Two electrons and a fixed charge of 1.2: a lower bound from the local energy, built term by term

Electrons 1 and 2 move around a fixed nucleus of charge 1.2. Their distances from it are a and b, and from each other u, and ∇ acts on the coordinates of both. E is the ground-state energy. In atomic units
  H = −∇²/2 + V, with V = −6/(5a) − 6/(5b) + 1/u.
A large variational calculation gives E ≈ −0.842277 (computed), and the continuum starts at −0.72. The task is to prove a lower bound without a basis set.

Use Hylleraas's coordinates s = a + b, t = a − b and u. Let p = ab, and let c = (a² + b² − u²)/(2ab) be the cosine of the angle at the nucleus. So V = 1/u − 6s/(5p), and the configurations are |t| ≤ u ≤ s. The lowest state is unique and has no nodes, so it is a function of s, t and u that is even in t. With Δ = ∇²,
  |∇s|² = 2, |∇t|² = 2, |∇u|² = 2, ∇s·∇t = 0, ∇s·∇u = s(1 − c)/u, ∇t·∇u = t(1 + c)/u, Δs = 2s/p, Δt = −2t/p, Δu = 4/u.

The local energy of φ = exp(−S) is
  W = Hφ/φ = V + ΔS/2 − |∇S|²/2.
For any state ψ of this form, integration by parts gives ⟨ψ|H − W|ψ⟩ = ∫|∇ψ − ψ∇φ/φ|²/2 ≥ 0, so E ≥ inf W (Barta's inequality). Here S must be finite inside the region. It may have cusps, but no kink across a surface, which would add a delta function to W. W is concave in the coefficients of S, so optimizing them is a convex problem with one constraint for each configuration, and only a few constraints are active. Adding a multiple of f to S changes W at the rate Δf/2 − ∇S·∇f. It can raise the best bound by at most its coefficient times the sum of these rates, weighted by the active constraints' Lagrange multipliers. Limits are for ε → 0⁺. Where W diverges, the constraint is that its leading coefficient is not negative, and the rates are those of that coefficient. The rates use the printed coefficients. Multipliers and optimized values are only computed. The multipliers add up to 1, apart from those where W diverges, and negligible ones are left out. “Proved” means that W ≥ the bound, with its denominators cleared, was verified rigorously for all configurations by Bernstein subdivision. Proved bounds are rounded down, and the gaps and their percentages come from the bounds and E as printed.

Start with S = αs + βu, for which
  W = (2β + 1)/u − α² − β² − αβs(1 − c)/u + (5α − 6)s/(5p).
With β = 0 and α = 1.2, E ≥ −1.44 is proved, which leaves a gap of 0.60 to the computed E.
At the optimum, the active constraints are:
  (1) s = 2/ε, t = 1/ε, u = 1/ε (both far away, in line on the same side of the nucleus): W → −α² − β², multiplier 1
  (2) s = 2 + ε, t = 2, u = 2 (electron 2 at the nucleus, in line on the same side of the nucleus): εW → 2α − 2.4, multiplier 1.2

Each new term comes from a scan of simple ones, with constants sized from the variational wave function. Every candidate in turn is added, with all the coefficients roughly optimized, and one is picked by how much of the gap it closes, with a penalty for a long Δf. The other candidates shown are sampled afterwards, favouring those that gain, but leaving out any that beat it or nearly tie. Pairs of the candidates shown are tried too, though some may be skipped. A pair is kept only if it looks clearly better than those tried that include the term picked and have no tiny coefficient. The search also tries dropping a term that it added earlier, or changing any constant in it. These tries are reported only when they are adopted.

Round 1. About 110 candidates are tried for a term γf, including these:
  f = t²u/s², Δf = 4t²(1 + 2c)/(s²u) + 4u/s² + 12t²u/s⁴ − 8t²u/(s²p).
  f = ln(5 + a) + ln(5 + b), Δf = 2/(a(5 + a)) − 1/(5 + a)² + 2/(b(5 + b)) − 1/(5 + b)².
  f = a²/(5 + a) + b²/(5 + b), Δf = 6/(5 + a) − 6a/(5 + a)² + 2a²/(5 + a)³ + 6/(5 + b) − 6b/(5 + b)² + 2b²/(5 + b)³.
  f = s², Δf = 4 + 4s²/p. It makes ε²W → −4γ² at s = 1/ε + 2, t = 0, u = 2, so γ = 0.
  f = u³/(10 + s)³, Δf = 24u/(10 + s)³ − 18su(1 − c)/(10 + s)⁴ − 6su³/(p(10 + s)⁴) + 24u³/(10 + s)⁵.
  f = ln(0.5 + a) + ln(0.5 + b), Δf = 2/(a(0.5 + a)) − 1/(0.5 + a)² + 2/(b(0.5 + b)) − 1/(0.5 + b)².
  f = ln(20 + s + u), Δf = 4/(u(20 + s + u)) + 2s/(p(20 + s + u)) − 4/(20 + s + u)² − 2s(1 − c)/(u(20 + s + u)²).
With all the coefficients optimized again:
  f | rates at (1), (2) | weighted sum | best γ | bound
  t²u/s² | 0.6, −8 | −9 | −0.050 | −1.27
  ln(5 + a) + ln(5 + b) | 0, 0.4 | 0.48 | 5.7 | −1.03
  a²/(5 + a) + b²/(5 + b) | −2.4, 0 | −2.4 | −0.77 | −1.05
  u³/(10 + s)³ | 0, −0.0023 | −0.0028 | no gain (meaning under about 1% of what is left to gain)
  ln(0.5 + a) + ln(0.5 + b) | 0, 4 | 4.8 | 0.61 | −1.19
  ln(20 + s + u) | 0, 0.083 | 0.10 | no gain
Keep ln(5 + a) + ln(5 + b), so that S = αs + βu + γ(ln(5 + a) + ln(5 + b)).
With γ = 6, β = −0.05 and α = 0.09, E ≥ −1.036 is proved, which leaves a gap of 0.19.
At the optimum, the active constraints are:
  (1) s = 4.74, t = 3.78, u = 3.78 (in line on the same side of the nucleus): multiplier 0.54
  (2) s = 2.5, t = 0.1, u = 2.5 (in line on opposite sides of the nucleus): multiplier 0.46
Constraint (1) lies on u = t, where
  W = (2β + 1)/t + 4γ/((10 + s − t)(s − t)) − 2γ/(10 + s − t)² + 2γ/((5 + 0.5s + 0.5t)(s + t)) − γ/(2(5 + 0.5s + 0.5t)²) + 4(5α − 6)s/(5(s² − t²)) − (α + γ/(10 + s − t) + 0.5γ/(5 + 0.5s + 0.5t))² − (β − γ/(10 + s − t) + 0.5γ/(5 + 0.5s + 0.5t))².

Round 2. About 100 candidates are tried for a term δf, including these:
  f = t²/u, Δf = −4t²(1 + c)/u³ + 4/u − 4t²/(up).
  f = ln(2 + a²) + ln(2 + b²), Δf = 6/(2 + a²) − 4a²/(2 + a²)² + 6/(2 + b²) − 4b²/(2 + b²)².
  f = u²/(1 + s), Δf = 12/(1 + s) − 4s(1 − c)/(1 + s)² − 2su²/(p(1 + s)²) + 4u²/(1 + s)³.
  f = u², Δf = 12. It makes ε²W → −4δ² at s = 1/ε, t = 0, u = 1/ε, so δ = 0.
One more from the sample is left out, because its weighted sum of rates is unreliable.
With all the coefficients optimized again:
  f | rates at (1), (2) | weighted sum | best δ | bound
  t²/u | −3.7, 0.80 | −1.6 | −0.091 | −0.941
  ln(2 + a²) + ln(2 + b²) | 0.49, −0.21 | 0.17 | 0.24 | −1.015
  u²/(1 + s) | 1.75, −1.46 | 0.27 | 0.13 | −1.013
Keep t²/u, so that S = αs + βu + γ(ln(5 + a) + ln(5 + b)) + δt²/u.
With δ = −0.09, γ = 2, β = −0.13 and α = 0.694, E ≥ −0.943 is proved, which leaves a gap of 0.10.
At the optimum, the active constraints are:
  (1) s = 6.17, t = 4.5, u = 4.98 (61° apart as seen from the nucleus): multiplier 0.65
  (2) s = 1.46, t = 0, u = 1.46 (in line on opposite sides of the nucleus): multiplier 0.35
Constraint (2) lies on s = u, t = 0, where
  W = (20α + 10β + 10δ − 19)/(5u) + 4γ/(u(5 + 0.5u)) − γ/(5 + 0.5u)² − (α + β + γ/(5 + 0.5u))².

Round 3. About 100 candidates are tried for a term ηf, including these:
  f = u/(1 + s), Δf = 4/(u(1 + s)) − 2s(1 − c)/(u(1 + s)²) − 2su/(p(1 + s)²) + 4u/(1 + s)³.
  f = s². It makes ε²W → −4η² at s = 1/ε + 2, t = 0, u = 2, so η = 0.
  f = t²/(1 + s)², Δf = 4/(1 + s)² − 4t²/(p(1 + s)²) − 4st²/(p(1 + s)³) + 12t²/(1 + s)⁴.
  f = ln(5 + s² + t²), Δf = 8(15 + 2s² + 2t²)/(5 + s² + t²)².
  f = u²/(3 + s), Δf = 12/(3 + s) − 4s(1 − c)/(3 + s)² − 2su²/(p(3 + s)²) + 4u²/(3 + s)³.
  f = u/(3 + s), Δf = 4/(u(3 + s)) − 2s(1 − c)/(u(3 + s)²) − 2su/(p(3 + s)²) + 4u/(3 + s)³.
  f = u³/s², Δf = 12u(1 + c)/s² + 12u³/s⁴ − 4u³/(s²p).
With all the coefficients optimized again:
  f | rates at (1), (2) | weighted sum | best η | bound
  u/(1 + s) | 0.095, −0.54 | −0.13 | −0.058 | −0.935
  t²/(1 + s)² | 0.060, 0.33 | 0.15 | 0.22 | −0.919
  ln(5 + s² + t²) | −0.16, 0.77 | 0.17 | 0.054 | −0.936
  u²/(3 + s) | 0.60, −0.19 | 0.32 | 0.10 | −0.913
  u/(3 + s) | 0.060, −0.24 | −0.045 | −0.25 | −0.935
  u³/s² | 1.86, −3.20 | 0.089 | no gain
Keep u²/(3 + s), so that S = αs + βu + γ(ln(5 + a) + ln(5 + b)) + δt²/u + ηu²/(3 + s).
With η = 0.1, δ = −0.1, γ = 2.4, β = −0.25 and α = 0.65, E ≥ −0.915 is proved, which leaves a gap of 0.073.
At the optimum, the active constraints are:
  (1) s = 4.17, t = 2.5, u = 3.15 (70° apart as seen from the nucleus): multiplier 0.75
  (2) s = 1.246, t = 0, u = 1.2 (149° apart as seen from the nucleus): multiplier 0.15
  (3) s = 1/ε + 0.9, t = 1/ε, u = 1/ε + 0.9 (electron 1 far away, in line on opposite sides of the nucleus): multiplier 0.1
Constraint (2) lies on t = 0, where
  W = 4(5α − 6)/(5s) + (2β + 2δ + 1)/u + 6η/(3 + s) − 8ηu²/(s(3 + s)²) + 2ηu²/(3 + s)³ + 4γ/(s(5 + 0.5s)) − γ/(5 + 0.5s)² − (s² − u²)(β + 2ηu/(3 + s))²/s² − (α + βu/s + 2ηu²/(s(3 + s)) − ηu²/(3 + s)² + γ/(5 + 0.5s))².

Round 4. About 100 candidates are tried for a term ζf, including these:
  f = u²/(1 + s).
  f = st²/(50 + s² + t²), Δf = 4s/(50 + s² + t²) − 2st²/(p(50 + s² + t²)) − 32st²/(50 + s² + t²)² − 4s³t²/(p(50 + s² + t²)²) + 4st⁴/(p(50 + s² + t²)²) + 16s³t²/(50 + s² + t²)³ + 16st⁴/(50 + s² + t²)³.
  f = t², Δf = 4 − 4t²/p. It makes ε²W → −4ζ² at s = 2/ε, t = 1/ε, u = 1/ε, so ζ = 0.
  f = t²u/(1 + s)³, Δf = 4t²(2 + c)/(u(1 + s)³) + 4u/(1 + s)³ − 4t²u/(p(1 + s)³) + 6st²(c − 1)/(u(1 + s)⁴) − 6st²u/(p(1 + s)⁴) + 24t²u/(1 + s)⁵.
With all the coefficients optimized again:
  f | rates at (1), (2), (3) | weighted sum | best ζ | bound
  u²/(1 + s) | 0.72, −0.19, −3.9 | 0.12 | 0.044 | −0.909
  st²/(50 + s² + t²) | −0.059, 0.048, −0.69 | −0.11 | −0.20 | −0.899
  t²u/(1 + s)³ | 0.13, 0.21, 0 | 0.13 | 0.11 | −0.906
Keep st²/(50 + s² + t²), so that S = αs + βu + γ(ln(5 + a) + ln(5 + b)) + δt²/u + ηu²/(3 + s) + ζst²/(50 + s² + t²).
With ζ = −0.2, η = 0.12, δ = −0.08, γ = 2.2, β = −0.257 and α = 0.68, E ≥ −0.901 is proved, which leaves a gap of 0.059.
At the optimum, the active constraints are:
  (1) s = 2.4, t = 1.2, u = 2.4 (in line on opposite sides of the nucleus): multiplier 0.47
  (2) s = 4.39, t = 2.46, u = 2.86 (47° apart as seen from the nucleus): multiplier 0.29
  (3) s = 6.7, t = 3.9, u = 3.9 (in line on the same side of the nucleus): multiplier 0.19
  (4) s = 1/ε + 1.24, t = 1/ε, u = 1/ε + 1.24 (electron 1 far away, in line on opposite sides of the nucleus): multiplier 0.05
  (5) s = ε, t = 0, u = ε (both at the nucleus, in line on opposite sides of the nucleus): εW → 4α + 2β + 0.8γ + 2δ − 3.8, multiplier 0.028
Constraint (4) lies on s = 1/ε + ℓ, t = 1/ε, u = 1/ε + ℓ for some ℓ, where
  W → (10α − 20δ − 5ζ − 10η − 12)/(5ℓ) + 2γ/(ℓ(5 + 0.5ℓ)) − γ/(2(5 + 0.5ℓ)²) − (α + β − δ + η + 0.5γ/(5 + 0.5ℓ))² − (2δ + 0.5ζ − 0.5γ/(5 + 0.5ℓ))².

Round 5. About 100 candidates are tried for a term κf, including these:
  f = ln(30 + u²), Δf = 12/(30 + u²) − 8u²/(30 + u²)².
  f = st²/(s² + t²), Δf = 4s(s⁴ − 10s²t² + 5t⁴)/((s² + t²)²(s² − t²)).
  f = u²/(10 + s), Δf = 12/(10 + s) − 4s(1 − c)/(10 + s)² − 2su²/(p(10 + s)²) + 4u²/(10 + s)³.
  f = ln(3 + s), Δf = 2s/(p(3 + s)) − 2/(3 + s)².
  f = u²/(1 + s).
  f = ln(0.5 + a) + ln(0.5 + b).
  f = t²/(1 + s)².
With all the coefficients optimized again:
  f | rates at (1), (2), (3), (4), (5) | weighted sum | best κ | bound
  ln(30 + u²) | −0.087, 0.15, 0.24, 0, 0 | 0.048 | 0.51 | −0.891
  st²/(s² + t²) | −0.46, 0.017, 0.28, −0.35, 2 | −0.12 | −0.0069 | −0.898
  u²/(10 + s) | −0.271, 0.464, 0.780, −3.25, 0 | −0.0071 | no gain
  ln(3 + s) | 0.051, −0.094, −0.11, 0, 1.3 | 0.012 | 0.14 | −0.897
  u²/(1 + s) | −1.5, 1.4, 1.9, −3.3, 0 | −0.10 | −0.017 | −0.897
  ln(0.5 + a) + ln(0.5 + b) | 0.0025, −0.50, −0.53, −0.096, 8 | −0.025 | no gain
  t²/(1 + s)² | 0.029, 0.14, 0.16, 0, 0 | 0.085 | 0.12 | −0.893
Keep ln(30 + u²), so that S = αs + βu + γ(ln(5 + a) + ln(5 + b)) + δt²/u + ηu²/(3 + s) + ζst²/(50 + s² + t²) + κ ln(30 + u²).
With κ = 0.5, ζ = −0.3, η = 0.09, δ = −0.06, γ = 2.5, β = −0.291 and α = 0.626, E ≥ −0.893 is proved, which leaves a gap of 0.051.
At the optimum, the active constraints are:
  (1) s = 3.26, t = 1.6, u = 3.26 (in line on opposite sides of the nucleus): multiplier 0.49
  (2) s = 3.65, t = 2.15, u = 2.49 (50° apart as seen from the nucleus): multiplier 0.44
  (3) s = 12, t = 8, u = 8 (in line on the same side of the nucleus): multiplier 0.07
  (4) s = ε, t = 0, u = ε (both at the nucleus, in line on opposite sides of the nucleus): εW → 4α + 2β + 0.8γ + 2δ − 3.8, multiplier 0.06

Round 6. About 70 candidates are tried for a term νf, including these:
  f = u/(3 + s)², Δf = 4/(u(3 + s)²) − 4s(1 − c)/(u(3 + s)³) − 4su/(p(3 + s)³) + 12u/(3 + s)⁴.
  f = u³/(3 + s)³, Δf = 24u/(3 + s)³ − 18su(1 − c)/(3 + s)⁴ − 6su³/(p(3 + s)⁴) + 24u³/(3 + s)⁵.
  f = ln(3 + s).
  f = u². It makes ε²W → −4ν² at s = 1/ε, t = 0, u = 1/ε, so ν = 0.
  f = t²/(s + u), Δf = 4/(s + u) − 4t²/(p(s + u)) − 4t²(2 + c)/(u(s + u)²) − 2st²/(p(s + u)²) + 4st²(1 − c)/(u(s + u)³) + 8t²/(s + u)³.
  f = t²/(3 + s)², Δf = 4/(3 + s)² − 4t²/(p(3 + s)²) − 4st²/(p(3 + s)³) + 12t²/(3 + s)⁴.
With all the coefficients optimized again:
  f | rates at (1), (2), (3), (4) | weighted sum | best ν | bound
  u/(3 + s)² | −0.029, 0.026, 0.011, 0.22 | 0.011 | 0.45 | −0.887
  u³/(3 + s)³ | −0.14, 0.11, 0.12, 0 | −0.012 | −0.26 | −0.889
  ln(3 + s) | −0.046, −0.055, −0.081, 1.3 | 0.026 | 0.46 | −0.882
  t²/(s + u) | 0.22, −0.074, 0.43, 1 | 0.17 | 0.12 | −0.876
  t²/(3 + s)² | 0.024, 0.029, 0.093, 0 | 0.031 | 0.52 | −0.880
Keep t²/(s + u), so that S = αs + βu + γ(ln(5 + a) + ln(5 + b)) + δt²/u + ηu²/(3 + s) + ζst²/(50 + s² + t²) + κ ln(30 + u²) + νt²/(s + u).
With ν = 0.12, κ = 0.6, ζ = −0.34, η = 0.1, δ = −0.106, γ = 2.5, β = −0.33 and α = 0.64, E ≥ −0.877 is proved, which leaves a gap of 0.035.

So far, S = 0.64s − 0.33u + 2.5(ln(5 + a) + ln(5 + b)) − 0.106t²/u + 0.1u²/(3 + s) − 0.34st²/(50 + s² + t²) + 0.6 ln(30 + u²) + 0.12t²/(s + u)
gives E ≥ −0.877. The gap is 5.8% of the first one, and 28% of the binding energy. Optimized, all the terms give −0.876, and leaving out one that was added earlier would give:
  without ln(5 + a) + ln(5 + b): −1.10
  without t²/u: −0.919
  without u²/(3 + s): −0.906
  without st²/(50 + s² + t²): −0.909
  without ln(30 + u²): −0.891

The search went further. Those steps are left out, as each gained little or was not proved, but they did lead to a better bound. The best one proved is E ≥ −0.875, which leaves a gap of 0.033, and comes from
  S = 0.655s − 0.343u + 2.43(ln(5 + a) + ln(5 + b)) − 0.1t²/u + 0.12u²/(3 + s) − 0.36st²/(50 + s² + t²) + 0.6 ln(30 + u²) + 0.12t²/(s + u) + 0.003 ln(0.3 + s − u).